Bounds on the magnetization curve of the spin-1/2 Heisenberg antiferromagnet on the tetragonal lattice, J = (1, 1/4)

Spins 1/2 sit on the infinite tetragonal lattice (square layers in a simple stack). Its 3D cell has one site (A), and A(1,0,0) is A shifted by (1,0,0) cells. Each cell's three bonds form two symmetry classes:
class 1, J₁ = 1: A–A(1,0,0), A–A(0,1,0) (in a layer, making sheets)
class 2, J₂ = 1/4: A–A(0,0,1) (between layers, making chains)
H = Σ J Sᵢ·Sⱼ − h Σ Sᶻᵢ counts each bond once, with ħ = 1. Bound the ground-state energy per site e at every h ≥ 0, and the field h* at which all spins become polarized.

Decimal bounds and ranges are rounded outwards (lower ends down, upper ends up). Gaps and the trial energy's size come from the rounded bounds.

Let c₁, c₂ be the mean of ⟨S·S⟩ over each class, and m that of ⟨Sᶻ⟩. Then e = 2c₁ + (1/4)c₂ − hm. A piece with total spin T has Tᶻ ≤ T, so any rising line under its levels, plotted against T, is an operator inequality in Tᶻ. Averaged over the piece's symmetry copies, it holds for these means in any state. S₁, S₂, … are a piece's spins as listed, and a sum of spins shares its letter with its quantum number.

The bond A–A(1,0,0) has levels −3/4, 1/4 at T = 0, 1, so c₁ ≥ max[−3/4, 2m − 3/4].
The bond A–A(0,0,1) likewise gives c₂ ≥ max[−3/4, 2m − 3/4].
(a) On the four-arm star {A, A(1,0,0), A(−1,0,0), A(0,1,0), A(0,−1,0)}, K = S₂+S₃+S₄+S₅ and T = S₁+K give S₁·K = (1/2)T(T+1) − (1/2)K(K+1) − 3/8. Its lowest level for each T is −1, −3/2, 1 at T = 1/2, 3/2, 5/2, and Tᶻ averages to 5m. So
  4c₁ ≥ max[−3/2, (25/2)m − 21/4].
(b) On the square {A, A(1,1,0), A(1,0,0), A(0,1,0)} (opposite corners first), K = S₁+S₂, L = S₃+S₄ and T = K+L give K·L = (1/2)T(T+1) − (1/2)L(L+1) − (1/2)K(K+1). Its lowest level for each T is −2, −1, 1 at T = 0, 1, 2, and Tᶻ averages to 4m. So
  4c₁ ≥ max[−2, 4m − 2, 8m − 3].
(c) On the six-arm star {A, A(1,0,0), A(−1,0,0), A(0,1,0), A(0,−1,0), A(0,0,1), A(0,0,−1)}, K = S₂+…+S₇ and T = S₁+K give S₁·K = (1/2)T(T+1) − (1/2)K(K+1) − 3/8. Its lowest level for each T is −1, −3/2, −2, 3/2 at T = 1/2, 3/2, 5/2, 7/2, and Tᶻ averages to 7m. So
  4c₁ + 2c₂ ≥ max[−2, (49/2)m − 43/4].

Minimizing e under these, with c₁ ≤ 1/4, c₂ ≤ 1/4 and |m| ≤ 1/2, gives a broken line:
h | optimal c₁, c₂ | optimal m | e ≥
0 to 3/2 | −3/8, −1/4 | 1/8 | −13/16 − (1/8)h
3/2 to 5/2 | −5/16, −3/8 | 3/16 | −23/32 − (3/16)h
5/2 to 9/2 | −1/4, −1/4 | 1/4 | −9/16 − (1/4)h
above 9/2 | 1/4, 1/4 | 1/2 | 9/16 − (1/2)h
As e is concave in h, and its slope is at least −1/2, only the corners need proof, each by a positive combination of the inequalities:
  h = 0: e = (3/2)c₁ + (1/4)(2c₁ + c₂) ≥ −9/16 − 1/4 = −13/16
  h = 3/2: e = (3/2)(c₁ − m) + (1/4)(2c₁ + c₂) ≥ −3/4 − 1/4 = −1
  h = 5/2: e = (1/4)(c₂ − 2m) + 2(c₁ − m) ≥ −3/16 − 1 = −19/16
  h = 9/2: e = 2(c₁ − 2m) + (1/4)(c₂ − 2m) ≥ −3/2 − 3/16 = −27/16

Trial states give upper bounds. In the cone state the spins have an azimuth advancing by 180°, 180° and 180° per cell along the axes, and one polar angle θ. So e ≤ −(9/16) sin²θ + (9/16) cos²θ − (1/2)h cos θ, which is least at cos θ = (2/9)h, up to 1.
State 1 has all spins up: c₁ = 1/4, c₂ = 1/4 and m = 1/2, so e ≤ 9/16 − (1/2)h.

The pieces are added one at a time below. Gaps are relative to 0.562, the size of the trial energy at h = 0. The last column is what the inequalities allow once e is at most the trial energy, before that is rounded.
h | e ≥ from bonds | with (a) | with (b) | with (c) | e ≤ | gap | m over its saturated value
0 | −1.688 | −0.938 | −0.938 | −0.813 | −0.562 (cone) | 45% | ≤ 0.50
1 | −1.688 | −1.032 | −1.000 | −0.938 | −0.618 (cone) | 57% | ≤ 0.62
2 | −1.688 | −1.219 | −1.125 | −1.094 | −0.784 (cone) | 55% | ≤ 0.73
3 | −1.688 | −1.407 | −1.313 | −1.313 | −1.062 (cone) | 45% | 0.16 to 0.84
4 | −1.688 | −1.594 | −1.563 | −1.563 | −1.451 (cone) | 20% | 0.36 to 0.95

Above h = 9/2 the lower bound equals the polarized state's energy, so h* ≤ 9/2 = 4.5. The cone is lower than that state up to h = 9/2. So h* = 9/2 exactly.